From DQG towards DQG+T1+T2, one inequality at a time: doublet CaGa, (3e, 6o)

The bond length is set to 3.10 Å. H is the Coulomb Hamiltonian of 3 electrons in the 6 natural orbitals of a ²B₂ CASSCF/cc-pVDZ solution, with 24 inner orbitals (13 a₁, 1 a₂, 5 b₁, 5 b₂) kept full. This finite model is defined by its integrals in double precision, and its lower bounds say nothing about the continuum.

Orbitals (C2v labels; main atomic weights; outer means beyond the valence shells):
1 (a₁): σ; Ca 4s 67%, Ga 4p 26%
2 (b₂): Ga 4pπ
3 (a₁): σ; Ga 4p 55%, Ca 4p 26%
4 (b₁), 5 (b₂): Ca 4pπ
6 (b₁): partly outer Ca dπ

The determinant Φ with occupations |210000⟩ and unpaired spins up lies at −2599.9331 hartree. E is H's lowest doublet eigenvalue, in millihartree (mEh) from there, and −E will be called the correlation energy. Starting from the DQG lower bound, how much does each short violated inequality of type T1 or T2 buy?

Energy bounds are rounded outwards (lower ones down, upper ones up). The gaps and percentages that follow come from the printed numbers, and are rounded up where marked ≤.

⟨H⟩ is linear in the one- and two-electron density matrices (the moments), so its minimum under conditions that every state obeys is a lower bound, here certified in interval arithmetic. The minimizing moments are called the optimum. With annihilators a, occupations n = a†a and their total N, ⟨B†B⟩ ≥ 0 for any linear combination B of monomials aa (D), a†a† (Q) or a†a (G). For aaa (T1) or a†aa (T2), the three-electron terms cancel in ⟨B†B + BB†⟩ ≥ 0. With S_z = S = 1/2, the sum rules are ⟨X(N↑ − 2)⟩ = ⟨X(N↓ − 1)⟩ = ⟨XS₊⟩ = 0 for X = 1 or a†a.

Full CI (18 ²B₂ functions) gives a state Ψ with the leading weights |210000⟩ 0.864, |012000⟩ 0.075, |111000⟩ 0.027, |010200⟩ 0.017, |010020⟩ 0.0075, |101010⟩ 0.0072 and occupations 1.763, 0.994, 0.184, 0.034, 0.024, 0.001. Ψ proves E ≤ −31.6429 and is numerically exact, so a lower bound's gap to that is its own slack. DQG gives E ≥ −32.028, a gap of 1.2% of the correlation energy, and DQG+T1+T2 gives E ≥ −31.6430 (≤ 0.00032%, in 1.7 s). Each step below finds a few monomials that expose a violation in the last optimum, imposes the condition on all their combinations (a small block of its matrix), and minimizes again. Progress is given as a share of the way from DQG to DQG+T1+T2. Moments are uncertified, and those of the DQG optimum include the occupations 1.761, 0.987, 0.186, 0.035, 0.030, 0.002.

Step 1. The optimum violates T2 on orbitals 1 [σ], 2 [Ga 4pπ], 3 [σ] and 5 [Ca 4pπ]. Take B₁ = a†₃↓a₂↑a₁↑, B₂ = a†₁↓a₅↑a₁↑ and B₃ = a†₃↓a₅↑a₃↑ (braces are anticommutators).
rounded mean of | Ψ | DQG
{B₁†, B₁} = n₁↑n₂↑(1−n₃↓) + (1−n₁↑)(1−n₂↑)n₃↓ = n₃↓ + n₁↑n₂↑ − n₁↑n₃↓ − n₂↑n₃↓ | 0.8645 | 0.8647
{B₂†, B₂} = n₁↑(1−n₁↓)n₅↑ + (1−n₁↑)n₁↓(1−n₅↑) | 0.0088 | 0.0089
{B₃†, B₃} = n₃↑(1−n₃↓)n₅↑ + (1−n₃↑)n₃↓(1−n₅↑) | 0.0073 | 0.0084
{B₁†, B₂} = −[n₁↑ + (1−n₁↑)]a†₁↓a†₂↑a₅↑a₃↓ = −a†₁↓a†₂↑a₅↑a₃↓ | −0.0604 | −0.0722
{B₁†, B₃} = [(1−n₃↓) + n₃↓]a†₁↑a†₂↑a₅↑a₃↑ = a†₁↑a†₂↑a₅↑a₃↑ | 0.0497 | 0.0648
{B₂†, B₃} = [n₅↑ + (1−n₅↑)]a†₁↑a†₃↓a₃↑a₁↓ = a†₁↑a†₃↓a₃↑a₁↓ | 0.0010 | 0.0002
For B = B₁ + 5B₂ − 5B₃, the last column gives ⟨B†B + BB†⟩ = 0.8647 + 25×0.0089 + 25×0.0084 − 10×0.0722 − 10×0.0648 − 50×0.0002 = −0.0828, against 0.1160 in Ψ. Then E ≥ −31.921, up by 0.107, and 28% of the way.

Step 2. The optimum violates T2 on orbitals 1 [σ], 2 [Ga 4pπ] and 3 [σ]. Take B₁ = a†₃↓a₂↑a₁↑ and B₂ = a†₁↓a₃↑a₂↑.
rounded mean of | Ψ | after step 1
{B₁†, B₁} = n₁↑n₂↑(1−n₃↓) + (1−n₁↑)(1−n₂↑)n₃↓ = n₃↓ + n₁↑n₂↑ − n₁↑n₃↓ − n₂↑n₃↓ | 0.8645 | 0.8643
{B₂†, B₂} = (1−n₁↓)n₂↑n₃↑ + n₁↓(1−n₂↑)(1−n₃↑) | 0.0749 | 0.0731
{B₁†, B₂} = [n₂↑ + (1−n₂↑)]a†₁↑a†₁↓a₃↓a₃↑ = a†₁↑a†₁↓a₃↓a₃↑ | −0.2545 | −0.2542
For B = 2B₁ + 7B₂, the last column gives ⟨B†B + BB†⟩ = 4×0.8643 + 49×0.0731 − 28×0.2542 = −0.0785, against 0.0021 in Ψ. Then E ≥ −31.902, up by 0.019, and 33% of the way.

Step 3. The optimum violates T2 on orbitals 1, 3 [σ] and 5 [Ca 4pπ]. Take B₁ = a†₁↓a₅↑a₃↑, B₂ = a†₃↓a₅↑a₁↑ and B₃ = a†₃↓a₅↑a₃↑.
rounded mean of | Ψ | after step 2
{B₁†, B₁} = (1−n₁↓)n₃↑n₅↑ + n₁↓(1−n₃↑)(1−n₅↑) = n₁↓ − n₁↓n₃↑ − n₁↓n₅↑ + n₃↑n₅↑ | 0.8645 | 0.8637
{B₂†, B₂} = n₁↑(1−n₃↓)n₅↑ + (1−n₁↑)n₃↓(1−n₅↑) | 0.0749 | 0.0747
{B₃†, B₃} = n₃↑(1−n₃↓)n₅↑ + (1−n₃↑)n₃↓(1−n₅↑) | 0.0073 | 0.0087
{B₁†, B₂} = −[n₅↑ + (1−n₅↑)]a†₃↑a†₃↓a₁↓a₁↑ = −a†₃↑a†₃↓a₁↓a₁↑ | 0.2545 | 0.2542
{B₁†, B₃} = −[n₃↑n₅↑ − (1−n₃↑)(1−n₅↑)]a†₃↓a₁↓ = (1 − n₃↑ − n₅↑)a†₃↓a₁↓ | 0.0620 | 0.0603
{B₂†, B₃} = [(1−n₃↓)n₅↑ − n₃↓(1−n₅↑)]a†₁↑a₃↑ = −(n₃↓ − n₅↑)a†₁↑a₃↑ | 0.0183 | 0.0149
For B = B₁ − 3B₂ − B₃, the last column gives ⟨B†B + BB†⟩ = 0.8637 + 9×0.0747 + 0.0087 − 6×0.2542 − 2×0.0603 + 6×0.0149 = −0.0117, against 0.0047 in Ψ. Then E ≥ −31.890, up by 0.012, and 36% of the way.

Step 4. The optimum violates T2 on orbitals 1 [σ], 2 [Ga 4pπ], 3 [σ] and 5 [Ca 4pπ]. Take B₁ = a†₃↓a₂↑a₁↑, B₂ = a†₁↓a₃↑a₂↑, B₃ = a†₃↓a₃↑a₂↑ and B₄ = a†₃↓a₅↑a₃↑.
rounded mean of | Ψ | after step 3
{B₁†, B₁} = n₁↑n₂↑(1−n₃↓) + (1−n₁↑)(1−n₂↑)n₃↓ = n₃↓ + n₁↑n₂↑ − n₁↑n₃↓ − n₂↑n₃↓ | 0.8645 | 0.8629
{B₂†, B₂} = (1−n₁↓)n₂↑n₃↑ + n₁↓(1−n₂↑)(1−n₃↑) | 0.0749 | 0.0747
{B₃†, B₃} = n₂↑n₃↑(1−n₃↓) + (1−n₂↑)(1−n₃↑)n₃↓ | 0.0088 | 0.0094
{B₄†, B₄} = n₃↑(1−n₃↓)n₅↑ + (1−n₃↑)n₃↓(1−n₅↑) | 0.0073 | 0.0090
{B₁†, B₂} = [n₂↑ + (1−n₂↑)]a†₁↑a†₁↓a₃↓a₃↑ = a†₁↑a†₁↓a₃↓a₃↑ | −0.2545 | −0.2540
{B₁†, B₃} = −[n₂↑(1−n₃↓) − (1−n₂↑)n₃↓]a†₁↑a₃↑ = −(n₂↑ − n₃↓)a†₁↑a₃↑ | 0.0627 | 0.0619
{B₁†, B₄} = [(1−n₃↓) + n₃↓]a†₁↑a†₂↑a₅↑a₃↑ = a†₁↑a†₂↑a₅↑a₃↑ | 0.0497 | 0.0574
{B₂†, B₃} = −[n₂↑n₃↑ − (1−n₂↑)(1−n₃↑)]a†₃↓a₁↓ = (1 − n₂↑ − n₃↑)a†₃↓a₁↓ | −0.0184 | −0.0201
{B₂†, B₄} = −[n₃↑ + (1−n₃↑)]a†₂↑a†₃↓a₅↑a₁↓ = −a†₂↑a†₃↓a₅↑a₁↓ | −0.0146 | −0.0147
{B₃†, B₄} = −[n₃↑(1−n₃↓) − (1−n₃↑)n₃↓]a†₂↑a₅↑ = −(n₃↑ − n₃↓)a†₂↑a₅↑ | 0.0079 | 0.0089
For B = B₁ + 3B₂ + 2B₃ − 2B₄, the last column gives ⟨B†B + BB†⟩ = 0.8629 + 9×0.0747 + 4×0.0094 + 4×0.0090 − 6×0.2540 + 4×0.0619 − 4×0.0574 − 12×0.0201 + 12×0.0147 − 8×0.0089 = −0.0332, against 0.0192 in Ψ. Then E ≥ −31.800, up by 0.090, and 59% of the way.

Step 5. The optimum violates T2 on orbitals 1 [σ], 2 [Ga 4pπ], 3 [σ] and 5 [Ca 4pπ]. Take B₁ = a†₁↓a₅↑a₃↑, B₂ = a†₅↓a₃↑a₁↑ and B₃ = a†₅↓a₅↑a₂↑.
rounded mean of | Ψ | after step 4
{B₁†, B₁} = (1−n₁↓)n₃↑n₅↑ + n₁↓(1−n₃↑)(1−n₅↑) = n₁↓ − n₁↓n₃↑ − n₁↓n₅↑ + n₃↑n₅↑ | 0.8645 | 0.8638
{B₂†, B₂} = n₁↑n₃↑(1−n₅↓) + (1−n₁↑)(1−n₃↑)n₅↓ | 0.0254 | 0.0250
{B₃†, B₃} = n₂↑n₅↑(1−n₅↓) + (1−n₂↑)(1−n₅↑)n₅↓ | 0.0013 | 0.0004
{B₁†, B₂} = [n₃↑ + (1−n₃↑)]a†₅↑a†₅↓a₁↓a₁↑ = a†₅↑a†₅↓a₁↓a₁↑ | −0.0803 | −0.0800
{B₁†, B₃} = [n₅↑ + (1−n₅↑)]a†₃↑a†₅↓a₂↑a₁↓ = a†₃↑a†₅↓a₂↑a₁↓ | −0.0110 | −0.0104
{B₂†, B₃} = [(1−n₅↓) + n₅↓]a†₁↑a†₃↑a₅↑a₂↑ = a†₁↑a†₃↑a₅↑a₂↑ | −0.0036 | −0.0037
For B = B₁ + 5B₂ + 18B₃, the last column gives ⟨B†B + BB†⟩ = 0.8638 + 25×0.0250 + 324×0.0004 − 10×0.0800 − 36×0.0104 − 180×0.0037 = −0.2220, against 0.0737 in Ψ. Then E ≥ −31.786, up by 0.014, and 63% of the way.

Step 6. The optimum violates T2 on orbitals 1 [σ], 2 [Ga 4pπ], 3 [σ] and 5 [Ca 4pπ]. Take B₁ = a†₁↓a₅↑a₃↑, B₂ = a†₃↓a₂↑a₁↑, B₃ = a†₁↓a₅↑a₁↑ and B₄ = a†₁↓a₂↑a₁↑, with {B₁†, B₂} = 0.
rounded mean of | Ψ | after step 5
{B₁†, B₁} = (1−n₁↓)n₃↑n₅↑ + n₁↓(1−n₃↑)(1−n₅↑) = n₁↓ − n₁↓n₃↑ − n₁↓n₅↑ + n₃↑n₅↑ | 0.8645 | 0.8633
{B₂†, B₂} = n₁↑n₂↑(1−n₃↓) + (1−n₁↑)(1−n₂↑)n₃↓ | 0.8645 | 0.8622
{B₃†, B₃} = n₁↑(1−n₁↓)n₅↑ + (1−n₁↑)n₁↓(1−n₅↑) | 0.0088 | 0.0097
{B₄†, B₄} = n₁↑(1−n₁↓)n₂↑ + (1−n₁↑)n₁↓(1−n₂↑) | 0.0073 | 0.0083
{B₁†, B₃} = [(1−n₁↓)n₅↑ − n₁↓(1−n₅↑)]a†₃↑a₁↑ = −(n₁↓ − n₅↑)a†₃↑a₁↑ | 0.0627 | 0.0628
{B₁†, B₄} = [(1−n₁↓) + n₁↓]a†₃↑a†₅↑a₂↑a₁↑ = a†₃↑a†₅↑a₂↑a₁↑ | 0.0497 | 0.0545
{B₂†, B₃} = −[n₁↑ + (1−n₁↑)]a†₁↓a†₂↑a₅↑a₃↓ = −a†₁↓a†₂↑a₅↑a₃↓ | −0.0604 | −0.0635
{B₂†, B₄} = −[n₁↑n₂↑ − (1−n₁↑)(1−n₂↑)]a†₁↓a₃↓ = (1 − n₁↑ − n₂↑)a†₁↓a₃↓ | −0.0620 | −0.0605
{B₃†, B₄} = [n₁↑(1−n₁↓) − (1−n₁↑)n₁↓]a†₅↑a₂↑ = (n₁↑ − n₁↓)a†₅↑a₂↑ | 0.0079 | 0.0059
For B = B₁ − B₂ − 6B₃ − 6B₄, the last column gives ⟨B†B + BB†⟩ = 0.8633 + 0.8622 + 36×0.0097 + 36×0.0083 − 12×0.0628 − 12×0.0545 − 12×0.0635 − 12×0.0605 + 72×0.0059 = −0.0973, against 0.0598 in Ψ. Then E ≥ −31.752, up by 0.034, and 72% of the way.

Step 7. The optimum violates T2 on orbitals 1 [σ], 2 [Ga 4pπ], 3 [σ], 4 [Ca 4pπ] and 6 [partly outer Ca dπ]. Take B₁ = a†₁↓a₄↑a₃↑, B₂ = a†₄↓a₃↑a₁↑, B₃ = a†₂↓a₄↑a₂↑ and B₄ = a†₄↓a₆↑a₄↑, with {B₂†, B₃} = 0.
rounded mean of | Ψ | after step 6
{B₁†, B₁} = (1−n₁↓)n₃↑n₄↑ + n₁↓(1−n₃↑)(1−n₄↑) = n₁↓ − n₁↓n₃↑ − n₁↓n₄↑ + n₃↑n₄↑ | 0.8645 | 0.8623
{B₂†, B₂} = n₁↑n₃↑(1−n₄↓) + (1−n₁↑)(1−n₃↑)n₄↓ | 0.0352 | 0.0353
{B₃†, B₃} = n₂↑(1−n₂↓)n₄↑ + (1−n₂↑)n₂↓(1−n₄↑) | 0.0349 | 0.0352
{B₄†, B₄} = n₄↑(1−n₄↓)n₆↑ + (1−n₄↑)n₄↓(1−n₆↑) | 0.0001 | 0.0007
{B₁†, B₂} = [n₃↑ + (1−n₃↑)]a†₄↑a†₄↓a₁↓a₁↑ = a†₄↑a†₄↓a₁↓a₁↑ | −0.1210 | −0.1215
{B₁†, B₃} = −[n₄↑ + (1−n₄↑)]a†₂↓a†₃↑a₂↑a₁↓ = −a†₂↓a†₃↑a₂↑a₁↓ | −0.1246 | −0.1250
{B₁†, B₄} = −[n₄↑ + (1−n₄↑)]a†₃↑a†₄↓a₆↑a₁↓ = −a†₃↑a†₄↓a₆↑a₁↓ | 0.0000 | 0.0002
{B₂†, B₄} = [(1−n₄↓) + n₄↓]a†₁↑a†₃↑a₆↑a₄↑ = a†₁↑a†₃↑a₆↑a₄↑ | 0.0010 | 0.0035
{B₃†, B₄} = −[n₄↑ + (1−n₄↑)]a†₂↑a†₄↓a₆↑a₂↓ = −a†₂↑a†₄↓a₆↑a₂↓ | −0.0010 | −0.0011
For B = B₁ + 3B₂ + 3B₃ − 4B₄, the last column gives ⟨B†B + BB†⟩ = 0.8623 + 9×0.0353 + 9×0.0352 + 16×0.0007 − 6×0.1215 − 6×0.1250 − 8×0.0002 − 24×0.0035 + 24×0.0011 = −0.0302, against 0.0234 in Ψ. Then E ≥ −31.740, up by 0.012, and 75% of the way.

Step 8. The optimum violates T2 on orbitals 2 [Ga 4pπ], 4, 5 [Ca 4pπ] and 6 [partly outer Ca dπ]. Take B₁ = a†₅↓a₄↑a₂↑, B₂ = a†₄↓a₅↑a₂↑ and B₃ = a†₄↓a₆↑a₄↑.
rounded mean of | Ψ | after step 7
{B₁†, B₁} = n₂↑n₄↑(1−n₅↓) + (1−n₂↑)(1−n₄↑)n₅↓ = n₅↓ + n₂↑n₄↑ − n₂↑n₅↓ − n₄↑n₅↓ | 0.0171 | 0.0169
{B₂†, B₂} = n₂↑(1−n₄↓)n₅↑ + (1−n₂↑)n₄↓(1−n₅↑) | 0.0087 | 0.0089
{B₃†, B₃} = n₄↑(1−n₄↓)n₆↑ + (1−n₄↑)n₄↓(1−n₆↑) | 0.0001 | 0.0004
{B₁†, B₂} = −[n₂↑ + (1−n₂↑)]a†₄↑a†₄↓a₅↓a₅↑ = −a†₄↑a†₄↓a₅↓a₅↑ | −0.0112 | −0.0113
{B₁†, B₃} = −[n₄↑ + (1−n₄↑)]a†₂↑a†₄↓a₆↑a₅↓ = −a†₂↑a†₄↓a₆↑a₅↓ | 0.0000 | −0.0002
{B₂†, B₃} = [(1−n₄↓) + n₄↓]a†₂↑a†₅↑a₆↑a₄↑ = a†₂↑a†₅↑a₆↑a₄↑ | −0.0003 | −0.0018
For B = B₁ + 2B₂ + 3B₃, the last column gives ⟨B†B + BB†⟩ = 0.0169 + 4×0.0089 + 9×0.0004 − 4×0.0113 − 6×0.0002 − 12×0.0018 = −0.0119, against 0.0044 in Ψ. Then E ≥ −31.736, up by 0.004, and 76% of the way.

Some later steps, taken in the same way:
step | type | the block's lowest eigenvalue | E ≥ | of the way | gap over −E
10 | T2 | −0.0010 | −31.707 | 83% | 0.20%
15 | T2 | −0.00014 | −31.669 | 93% | 0.082%
20 | T2 | −0.000089 | −31.663 | 95% | 0.064%
30 | T2 | −0.000025 | −31.654 | 97% | 0.035%
37 | T2 | −0.000045 | −31.653 | 97% | 0.032%

At step 10, withdrawing the block of step 1, 2, 3, 4, 5, 6, 7 or 8 would cost 0.022, under 0.001, under 0.001, 0.042, 0.023, 0.023, 0.024 or 0.003 mEh. After step 37 the search finds nothing more to add. After step 37, the whole matrix still has an eigenvalue of −0.00021 in T2.